Quantum bond vibrations in an acyclic C₁₃H₁₅⁺ skeleton

In a Su–Schrieffer–Heeger model without Coulomb terms, 12 π electrons in all, each of spin ½, move on 13 carbon atoms, bonded along 1–2–3–4–5–6–7, 2–13, 4–9–10–11, 5–8, 9–12. The one-electron matrix h has −t on each of the 12 bonds, and each t is the coordinate of its own untruncated oscillator, with the potential (t − 1)²/κ and the quantum ω. In units of an unstrained bond's hopping, κ = 0.8 and ω = 0.1. Enclose the ground energy E, counted from the free oscillators' zero-point energy.

Bounds are rounded outwards (lower ones down, upper ones up), and both terms of a bond's energy are rounded so as to lower it. The tables' gaps come from the printed numbers.

At t = 1, det(x + h) = x(x² − x − 1)(x² + x − 1)(x⁸ − 9x⁶ + 23x⁴ − 16x² + 2). The occupied Hückel levels are −2.252, −1.709, −1.618, −0.921, −0.618, −0.399, which give −15.034. A Lewis structure that doubles 2–13, 3–4, 5–8, 6–7, 9–12, 10–11, at t = 1.8, gives E ≤ −6·2.8 = −16.8.

At any geometry the electrons' energy is at least −tr|X| − μ, with X = h − μ, and tr|X| ≤ tr(A + XA⁻¹X)/2 for every matrix A > 0. That is quadratic in the t's, so H lies above a set of softened harmonic oscillators. For μ = 0 and a diagonal A, each atom adds −A/2. A bond gains −ct², with c the mean of 1/A on its two atoms, and its ground energy is −c/(1 − κc) + (ω/2)(√(1 − κc) − 1).
A = 2.2, as in McClelland's bound, gives E ≥ −13·1.1 − 12(0.7143 + 0.0102) = −22.994. Better, take A = 1.7 on the six atoms with one bond, 2.2 on the three atoms with two bonds and 2.7 on the four atoms with three bonds:
two bonds of type 1–2: c = 195/374, 1 − κc = 109/187, energy −0.8945 − 0.0119
four bonds of type 1–3: c = 220/459, 1 − κc = 283/459, energy −0.7774 − 0.0108
four bonds of type 2–3: c = 245/594, 1 − κc = 199/297, energy −0.6156 − 0.0091
two bonds of type 3–3: c = 10/27, 1 − κc = 19/27, energy −0.5264 − 0.0081
So E ≥ −(6·1.7 + 3·2.2 + 4·2.7)/2 − 2·0.9064 − 4·0.7882 − 4·0.6247 − 2·0.5345 = −22.3334.

From above, relaxing the bonds to t = 1 + κp, with p the bond order, moves the levels to −3.21, −2.50, −2.47, −1.61, −1.21, −0.84, at an elastic cost of 4.384. From the unrounded levels, that determinant gives E ≤ −19.314, and mixing in states with one phonon and one electron–hole pair gives E ≤ −19.350 (20 ms). The unrounded levels' HOMO–LUMO gap goes from 0.399 to 0.840. The tables give upper minus lower bound relative to the upper bound's gain over Hückel, here 4.316. The choice A = |X|, with μ at the Fermi level, makes the inequality exact at one geometry. At the relaxed one its diagonal is 1.23, 2.46, 1.84, 2.22, 2.33, 2.07, 1.66, 1.51, 2.33, 2.07, 1.66, 1.51, 1.23. The first two rows are worked above, and the last bound is a separate certificate with a full matrix A.
A | E ≥ | gap
a number | −22.994 | 84%
by number of bonds | −22.3334 | 69%
|X| with every t ≈ 1.50 | no bound: the oscillators are unstable | undefined
|X| at the relaxed geometry | no bound: the oscillators are unstable | undefined
optimized (60 ms) | −19.545 | 4.5%

The optimized A leaves frequencies of 0.22, 0.49, 0.53, 0.56, 0.61, 0.64, 0.66, 0.74, 0.77, 0.81, 0.81, 0.82 times ω. Against the determinant it loses 0.231, 5.8% of that in the potential's minimum and 94.2% in zero-point energy, while the phonon admixture gains 0.036. Uncertified:
bonds | Hückel p | relaxed t | mean t in the lower bound
1–2, 2–13 | 0.64 | 1.53 | 1.52
2–3 | 0.42 | 1.27 | 1.28
3–4 | 0.76 | 1.67 | 1.64
4–5, 4–9 | 0.39 | 1.26 | 1.27
5–6, 9–10 | 0.41 | 1.26 | 1.26
5–8, 9–12 | 0.82 | 1.71 | 1.69
6–7, 10–11 | 0.91 | 1.76 | 1.75

one change | range of relaxed t | E ≥, relaxed A | E ≥, optimized A | E ≤ | gap
ω = 0.03 | as above | unstable | −19.388 | −19.325 | 1.5%
ω = 0.3 | as above | unstable | −19.952 | −19.414 | 12%
ω = 0.5 | as above | unstable | −20.327 | −19.469 | 19%
ω = 1 | as above | unstable | −21.188 | −19.583 | 35%
κ = 0.1 | 1.04 to 1.09 | −15.595 | −15.594 | −15.563 | 5.9%
κ = 0.2 | 1.08 to 1.18 | −16.156 | −16.154 | −16.095 | 5.6%
κ = 0.3 | 1.11 to 1.28 | −16.718 | −16.715 | −16.630 | 5.3%
κ = 1.2 | 1.35 to 2.15 | unstable | −21.846 | −21.571 | 4.2%
κ = 1.5 | 1.40 to 2.44 | unstable | −23.595 | −23.259 | 4.1%